Twelve spin-polarized electrons on Haldane's sphere at 2l = 24 with V₁, V₃, V₅ and V₇ repulsion

N = 12 spin-polarized electrons share the 25 orbitals of one Landau level on a sphere, a finite shell with l = 12. That is one flux quantum above the value 2l = (7/3) N − 5 of Jain's ν = 3/7 state. With n_m the number of pairs of angular momentum 2l − m (m odd), and Haldane's pseudopotentials V_m as coefficients,
H = n₁ + 0.6 n₃ + 0.4 n₅ + 0.2 n₇.
Bound the ground-state energy E.

Bounds are rounded outwards (lower ones down, upper ones up), and the certificate's constant down. Gaps come from the printed numbers.

The 12 numbers n_m ≥ 0 sum to 66. Spread evenly over the pair states they give 20.99, the mean energy of all 5,200,300 states. The occupations 1110000000001111111110000 of the L_z orbitals give E ≤ 18.47. An unrestricted determinant (0.4 s) gives E ≤ 18.29. The best vector in 110,780 occupation states (16 s) gives E ≤ 17.60. Gaps to the best upper bound are given as shares of the 3.39 gained below that mean.

Minimizing ⟨H⟩ over mean n_m, under conditions that every state obeys, bounds E from below. The rank-k density multipole has the square G_k = 12 + 2 Σ R_k(m) n_m ≥ 0, where the 6j symbol in R_k(m) = 25(−1)^m{12 12 24−m; 12 12 k} makes it a polynomial in x = (24 − m)(25 − m)/312 − 1: R₁ = x, R₂ = (312 x² + x − 104)/207.
With G₁ alone, the minimum 7.78 has n₃ = 480/37 and n₉ ≈ 53.03, where R₁ ≈ 0.481, −0.231 and G₁ = 0. Dually, with rounded multipliers, every V_m ≥ 0.1945 + 0.8432 R₁, and Σ R_k n_m ≥ −6, so E ≥ 66·0.1945 − 6·0.8432 ≥ 7.77.
With G₁ and G₂ alone, the minimum 14.65 has n₁ ≈ 14.65, n₉ ≈ 44.25 and n₂₃ ≈ 7.10, where R₂ ≈ 0.393, −0.423, 0.981 and G₁ = G₂ = 0. Dually, again with rounded multipliers, every V_m ≥ 0.3190 + 0.6927 R₁ + 0.3764 R₂, so E ≥ 66·0.3190 − 6·1.0691 ≥ 14.63.
With G₁, …, G₅ alone, the minimum 15.33 has n₁ ≈ 1.89, n₃ ≈ 22.41, n₉ ≈ 28.29, n₁₇ ≈ 5.02 and n₁₉ ≈ 8.39, where R₅ ≈ −0.447, 0.089, −0.330, 0.380, 0.033 and G₁ = G₂ = G₃ = G₅ = 0.
With G₁, …, G₁₀ alone, the minimum 15.85 has n₁ ≈ 3.10, n₃ ≈ 17.98, n₅ ≈ 4.91, n₉ ≈ 25.20, n₁₃ ≈ 3.39, n₁₇ ≈ 0.294, n₁₉ ≈ 10.77 and n₂₃ ≈ 0.356, where R₁₀ ≈ −0.087, −0.336, 0.289, 0.091, −0.286, 0.306, −0.256, 0.647 and G₁ = G₂ = G₃ = G₅ = G₈ = G₉ = G₁₀ = 0.
Each row gives the bound, and the multipole that its minimum violates most, both from unrounded n_m.
conditions | E ≥ | gap | worst multipole | time
G_k, k ≤ 1 | 7.78 | 290% | G₂ = −37 | <1 ms
G_k, k ≤ 2 | 14.65 | 87% | G₅ = −43 | <1 ms
G_k, k ≤ 3 | 14.65 | 87% | G₅ = −43 | <1 ms
G_k, k ≤ 4 | 14.65 | 87% | G₅ = −43 | <1 ms
G_k, k ≤ 5 | 15.33 | 67% | G₁₃ = −12 | <1 ms
G_k, k ≤ 6 | 15.33 | 67% | G₁₃ = −12 | <1 ms
G_k, k ≤ 8 | 15.33 | 67% | G₁₃ = −12 | 1 ms
G_k, k ≤ 10 | 15.85 | 52% | G₁₃ = −16 | 2 ms
G_k, k ≤ 12 | 15.85 | 52% | G₁₃ = −16 | 3 ms
G_k, k ≤ 16 | 15.99 | 47% | G₁₈ = −0.53 | 3 ms
G_k, k ≤ 20 | 16.00 | 47% | all ≥ 0 | 7 ms

A rounded certificate for the full linear program subtracts
0.3507 G₁ + 0.1697 G₂ + 0.0295 G₅ + 0.0439 G₉ + 0.0105 G₁₀ + 0.023 G₁₁ + 0.0341 G₁₂ + 0.0265 G₁₃ + 0.0291 G₁₈
from H, leaving the constant −8.6040 and pair energies ≥ 0.3727. So E ≥ 66·0.3727 − 8.6040 ≥ 15.99. The best trial state's excess of 1.61 over that sits, by unrounded values, in G₅ (16%), G₉ (15%), n₁₅ (14%), G₂ (12%), G₁₈ (10%) and G₁₂ (9%), with the other 24% in smaller terms. The unrounded certificate, which isn't printed, proves the stronger 16.00.

For cubic O, O†O + OO† has no three-body part, so it constrains the n_m too. Its positivity for O = a†a†a† (T1: 31 blocks up to 4×4, 40 ms) gives 16.67 (gap 27%). Adding O = a†a†a (T2: 35 blocks up to 12×12, 0.2 s) gives 17.24 (gap 11%). In all, 17.24 ≤ E ≤ 17.60, with the lower bound from the run with T2, whose own certificate isn't printed.

The mean n_m for m ≤ 19 at each optimum, and the structure factor from all the unrounded n_m (uncertified):
m | x | spread evenly | linear program | + T1, T2 | best trial
1 | 0.77 | 10.34 | 1.98 | 4.92 | 4.85
3 | 0.48 | 9.46 | 22.60 | 15.00 | 14.11
5 | 0.22 | 8.58 | 0.13 | 5.20 | 7.44
7 | −0.02 | 7.70 | 2.09 | 6.20 | 6.48
9 | −0.23 | 6.82 | 18.06 | 11.86 | 8.74
11 | −0.42 | 5.94 | 9.19 | 6.68 | 7.34
13 | −0.58 | 5.06 | 0.46 | 4.31 | 4.98
15 | −0.71 | 4.18 | 0 | 2.84 | 3.77
17 | −0.82 | 3.30 | 3.94 | 3.69 | 3.14
19 | −0.90 | 2.42 | 6.52 | 3.06 | 2.57
G_k/12 for k = 1, …, 12, linear program: 0, 0, 0.21, 0.56, 0, 1.83, 3.47, 0.10, 0, 0, 0, 0.
+ T1, T2: 0.005, 0.08, 0.47, 0.64, 0.47, 1.26, 1.74, 0.63, 0.30, 0.28, 0.38, 0.31.
Best trial: 0.00, 0.10, 0.38, 0.60, 0.71, 1.38, 1.27, 0.70, 0.46, 0.41, 0.35, 0.33.

With the same H and other fluxes:
2l | E ≥ | E ≤
22 | 19.20 | 19.50
23 | 18.20 | 18.47
24 | 17.24 | 17.60
25 | 16.31 | 16.74
The cusp E(23) + E(25) − 2E(24) lies between −0.69 and 0.73, which leaves its sign open.